The best shape of cluster for the spinless model with two repulsions on the body-centred cubic lattice at n = 1/2

Spinless fermions move on an infinite three-dimensional lattice. The bond vectors, in the lattice basis, are of two types:
  α: (1,0,0), (0,1,0), (0,0,1), (1,1,1), with t = 1, V = 1
  β (farther pairs): (1,1,0), (1,0,1), (0,1,1), with t = 0, V = 0.5
Each site has 14 bonds.

  H = Σ_bonds [−t T_ij + V q_i q_j],

with T_ij = c†_i c_j + h.c. and q_i = n_i − ½. There are n = 1/2 fermions per site, and e is the ground-state energy per site.

Which of these clusters of nine sites gives the highest lower bound on e? Sites are named by position, so 100 is the site at (1,0,0).
  (a) 011 012 021 100 111 112 122 133 232
  (b) 000 001 010 011 100 111 122 212 221
  (c) 000 001 002 011 013 021 101 111 121
  (d) 000 001 010 012 111 121 211 221 222
  (e) 000 001 002 010 011 112 120 121 122
  (f) 000 001 002 011 012 101 111 112 212
  (g) 000 001 010 011 101 102 111 112 212
  (h) 000 001 010 011 101 110 111 112 121
  (i) 000 001 002 011 012 101 102 111 112

Bounds are rounded outwards (lower ones down, upper ones up). Gaps come from the printed numbers.

Averaging a ground state over the lattice's symmetries keeps its energy and gives equivalent terms equal means. So if a cluster operator h has the same total coefficient, for each type of term, as one cell of H, then e = ⟨h⟩, which is at least the lowest level λ of h over all sectors of particle number. Particle–hole symmetry makes a chemical potential unnecessary. A cluster's means refer to the lowest state of h, or to a mixture if there are several. A cell has four α bonds and three β bonds, so with the sites numbered as listed, equal weights are:
cluster | bonds | shape | weight of a bond (α, β) | of a site
(a) | α 12 13 15 17 26 56 67, β 16 27 37 45 57 78 79 | eight triangles, three dangling sites | 4/7, 3/7 | 1/9
(b) | α 12 13 15 16 24 34 46 47, β 14 26 36 56 67 68 69 | nine triangles, two dangling sites | 1/2, 3/7 | 1/9
(c) | α 12 18 23 24 27 46 48 69 78 89, β 14 17 28 35 49 | nine triangles, two dangling sites | 2/5, 3/5 | 1/9
(d) | α 12 13 15 36 56 57 59 68 78 89, β 24 25 35 58 69 79 | ten triangles, one dangling site | 2/5, 1/2 | 1/9
(e) | α 12 14 23 25 26 45 48 59 69 78 89, β 15 36 47 56 58 | eight triangles | 4/11, 3/5 | 1/9
(f) | α 12 17 23 24 26 28 35 45 47 58 67 69 78 89, β 14 16 25 27 38 48 68 79 | 21 triangles | 2/7, 3/8 | 1/9
(g) | α 12 13 17 24 25 28 34 47 56 57 59 68 78 89, β 14 15 26 27 37 48 58 69 79 | 23 triangles | 2/7, 1/3 | 1/9
(h) | α 12 13 17 24 25 28 34 36 39 47 57 67 78 79, β 14 15 16 27 37 48 49 58 69 | 23 triangles | 2/7, 1/3 | 1/9
(i) | α 12 18 23 24 26 29 35 37 45 48 59 67 68 79 89, β 14 16 25 27 28 39 49 69 | 23 triangles | 4/15, 3/8 | 1/9

Upper bounds come from trial states. Uncorrelated sites, filled at random, have energy 0. A Hartree–Fock state in a doubled cell (densities that differ by up to 0.68 on equivalent sites) gives e ≤ −1.2248. Separate rods holding 4/7 of the bonds, in matrix-product states of bond dimension 50, give e ≤ −0.9698. A gap is the distance from a lower bound to −1.2248, relative to the energy 1.2248 gained over the uncorrelated sites.

N lists the particle numbers in one optimal mixture, with uncertified probabilities.
cluster | equal weights | optimized weights | gap | N | seconds
(a) | −2.2791 | −1.9751 | 61% | 2 (0.23), 3 (0.24), 4 (0.03), 5 (0.03), 6 (0.24), 7 (0.23) | 0.6
(b) | −2.2423 | −1.9584 | 60% | 2 (0.076), 3 (0.227), 4 (0.197), 5 (0.197), 6 (0.227), 7 (0.076) | 0.3
(c) | −2.2649 | −1.9566 | 60% | 3 (0.23), 4 (0.27), 5 (0.27), 6 (0.23) | 0.6
(d) | −2.3056 | −1.9838 | 62% | 3 (0.15), 4 (0.35), 5 (0.35), 6 (0.15) | 0.6
(e) | −2.4110 | −2.1937 | 79% | 3 (0.03), 4 (0.47), 5 (0.47), 6 (0.03) | 0.8
(f) | −2.0012 | −1.7231 | 41% | 3 (0.04), 4 (0.46), 5 (0.46), 6 (0.04) | 1
(g) | −1.8198 | −1.6977 | 39% | 4 (0.50), 5 (0.50) | 0.4
(h) | −1.7911 | −1.6710 | 36% | 3 (0.21), 4 (0.29), 5 (0.29), 6 (0.21) | 0.1
(i) | −1.9128 | −1.7168 | 40% | 3 (0.04), 4 (0.46), 5 (0.46), 6 (0.04) | 0.4

Cluster (h) is best either way. Reweighting helps (d) most, by 0.3218.

The weights of (e) round to
  h = −0.49 T_12 − 0.26 T_14 − 0.35 T_23 − 0.72 T_25 − 0.51 T_26 − 0.42 T_45 − 0.29 T_48 − 0.42 T_59 − 0.25 T_69 − 0.29 T_89 + 0.41 q_1 q_2 + 0.14 q_1 q_4 + 0.35 q_2 q_3 + 0.84 q_2 q_5 + 0.32 q_2 q_6 + 0.73 q_4 q_5 + 0.19 q_4 q_8 + 0.71 q_5 q_9 + 0.13 q_6 q_9 + 0.18 q_8 q_9 + 0.59 q_1 q_5 − 0.08 q_3 q_6 + 0.01 q_4 q_7 + 0.57 q_5 q_6 + 0.41 q_5 q_8.
With 0, 1, 2, … fermions the lowest levels are about 1.37, −1.17, −1.86, −2.194, −2.194, −2.194, −2.194, −1.86, −1.17, 1.37. The proved minimum gives e ≥ −2.1944. A separate certificate, not shown, has less rounded coefficients, and its own minimum over all particle numbers gives −2.1937.

The weights of (g) round to
  h = −0.65(T_12 + T_24)/2 − 0.19(T_13 + T_34)/2 − 0.64(T_17 + T_47)/2 − 0.9(T_25 + T_28)/2 − 0.36(T_56 + T_68)/2 − 0.9(T_57 + T_78)/2 − 0.36(T_59 + T_89)/2 + 0.5(q_1 q_2 + q_2 q_4)/2 + 0.21(q_1 q_3 + q_3 q_4)/2 + 0.74(q_1 q_7 + q_4 q_7)/2 + 0.75(q_2 q_5 + q_2 q_8)/2 + 0.39(q_5 q_6 + q_6 q_8)/2 + 0.9(q_5 q_7 + q_7 q_8)/2 + 0.51(q_5 q_9 + q_8 q_9)/2 − 0.08 q_1 q_4 + 0.95(q_1 q_5 + q_4 q_8)/2 + 0.33 q_2 q_6 − 0.2 q_2 q_7 + 0.21 q_3 q_7 − 0.18 q_5 q_8 + 0.09 q_6 q_9 + 0.38 q_7 q_9.
The levels are about 1.37, −0.56, −1.36, −1.664, −1.699, −1.699, −1.664, −1.36, −0.56, 1.37. The proved minimum gives e ≥ −1.6990. A separate certificate with less rounded coefficients gives −1.6977.

For (h), h is the sum over rows of the coefficient times the average of the operators.
operators | equal share | mean at equal shares (uncertified) | optimized coefficient, rounded
T_ij on α bonds, total −4:
  T_12, T_13, T_24, T_34 | 2/7 | 0.48 | −0.81
  T_17, T_47 | 1/7 | −0.02 | −1.04
  T_25, T_28, T_36, T_39 | 2/7 | 0.38 | −0.83
  T_57, T_67, T_78, T_79 | 2/7 | 0.48 | −1.32
q_i q_j on α bonds, total 4:
  q_1 q_2, q_1 q_3, q_2 q_4, q_3 q_4 | 2/7 | −0.07 | 0.89
  q_1 q_7, q_4 q_7 | 1/7 | 0.005 | 1.24
  q_2 q_5, q_2 q_8, q_3 q_6, q_3 q_9 | 2/7 | −0.05 | 0.33
  q_5 q_7, q_6 q_7, q_7 q_8, q_7 q_9 | 2/7 | −0.09 | 1.54
q_i q_j on β bonds, total 1.5:
  q_1 q_4 | 1/9 | −0.02 | 0.3
  q_1 q_5, q_1 q_6, q_4 q_8, q_4 q_9 | 4/9 | −0.06 | 0.67
  q_2 q_7, q_3 q_7 | 2/9 | 0.02 | 0.31
  q_5 q_8, q_6 q_9 | 2/9 | 0.01 | 0.22
The levels are about 1.37, −0.86, −1.33, −1.671, −1.671, −1.671, −1.671, −1.33, −0.86, 1.37. The proved minimum gives e ≥ −1.6713. A separate certificate with less rounded coefficients gives −1.6710. Equal weights let ⟨T_57⟩ exceed ⟨T_17⟩ by 0.50, and the optimum brings both to about 0.34.

The gap 0.4462 of (h) splits among the terms of H by the difference of their uncertified means:
term | coefficient per site | mean in the bound | in the best trial state | part of the gap
T_ij on α bonds | −4 | 0.34487 | 0.22109 | 0.495
q_i q_j on α bonds | 4 | −0.08625 | −0.12743 | −0.165
q_i q_j on β bonds | 1.5 | 0.03566 | 0.11284 | 0.116

Two shapes can share H, each adding its own λ. Pairing (h) with (g) gives −1.6690, and pairing it with (a), (b), (c), (d), (e), (f) or (i) gains nothing at this precision.

Result: −1.6690 ≤ e ≤ −1.2248, a gap of 36%. The lower bound comes from pairing (h) with (g), by a separate certificate that is not shown.

With V set to zero, the optimized bounds become (a) −1.6330, (b) −1.6330, (c) −1.6330, (d) −1.6330, (e) −1.9297, (f) −1.4143, (g) −1.3798, (h) −1.4143 and (i) −1.4143, so now (g) is best.